Temple and Schur bounds for Fe₄ as a three-armed star

All 4 sites are Fe³⁺ (s = 5/2). H = Σ J Sᵢ·Sⱼ over 3 bonds (model values, cm⁻¹):
J = 20 on 1–2, 1–4
J = 18 on 1–3
Bound E(S), the lowest energy of total spin S, and find the ground state's spin.

Bounds are rounded outwards (lower ones down, upper ones up), and the squared elements w and the terms of Schur's sum are rounded up. Errors and differences come from the printed numbers.

With S(…) summing spins, H is H₀ = 20 S₁·S(2,3,4) plus V = −2 S₁·S₃. If S(2,4) and S(2,3,4) have spins a and b, H₀ has Kambe's levels ε = −10 b(b+1) + 10 S(S+1) − 87.5. Also −2 S₁·S₃ ≥ −2×(5/2)×(5/2) = −12.5.

By Weyl, a sector's nth level is at least its nth ε − 12.5; ρ is this bound for n = 2. Its first Kambe state has ⟨H⟩ = η ≥ E, where each bond of V adds J × projection factors × the dot product of the groups it joins. V's squared elements w to other states follow from 6j symbols, and only nonzero ones are listed. Temple gives E ≥ η − Σw/(ρ − η) if η < ρ. The Schur complement gives E ≥ L if L < ρ and Σ w/(ε − 12.5 − L) ≤ η − L.

S = 5, 21 multiplets: (a, b) = (5, 15/2) at ε = −425, (4, 13/2) at −275, (5, 13/2) at −275, (3, 11/2) at −145, …
  η = −425 − 2×(1/3)×(−85/4) = −2465/6, between −410.83334 and −410.83333, and ρ = −287.5.
  To (5, 13/2) at −275: w = 2²×200/63 < 12.7
  Temple: E ≥ −410.83334 − 12.7/123.33333 ≥ −410.9364.
  Schur: L = −410.9363 works, as 12.7/123.4363 ≤ 0.10289 ≤ 0.10296.

S = 4, 24 multiplets: (a, b) = (4, 13/2) at ε = −375, (5, 13/2) at −375, (3, 11/2) at −245, (4, 11/2) at −245, …
  η = −375 − 2×(5/13)×(−75/4) = −9375/26, between −360.57693 and −360.57692. The lowest ε is degenerate, so Weyl's E ≥ −387.5 stands.

Diagonalization certifies −410.921809 ≤ E(5) ≤ −410.921808. Errors from that upper end, relative to η − E ≈ −410.83333 + 410.921808 = 0.088478, with Schur and Ritz keeping the lowest Kambe states exactly:
  Weyl: ≥ −437.5 (30039%)
  Temple: ≥ −410.9364 (16%)
  1 state: ≥ −410.9363 (16%), ≤ −410.83333 (100%)
  3 states: ≥ −410.921815 (<0.01%), ≤ −410.921714 (0.11%)
Second-order perturbation theory, −410.83333 − 12.7/150 ≈ −410.9180, is too high by 4.3% of η − E.

For other spins Weyl gives E(3) ≥ −337.5 from (3, 11/2), E(6) ≥ −317.5 from (5, 15/2), E(2) ≥ −287.5 from (2, 9/2), and no less for the rest. So S = 5 is lowest, by between −387.5 + 410.921808 = 23.421808 and −360.57692 + 410.921809 = 50.344889 cm⁻¹.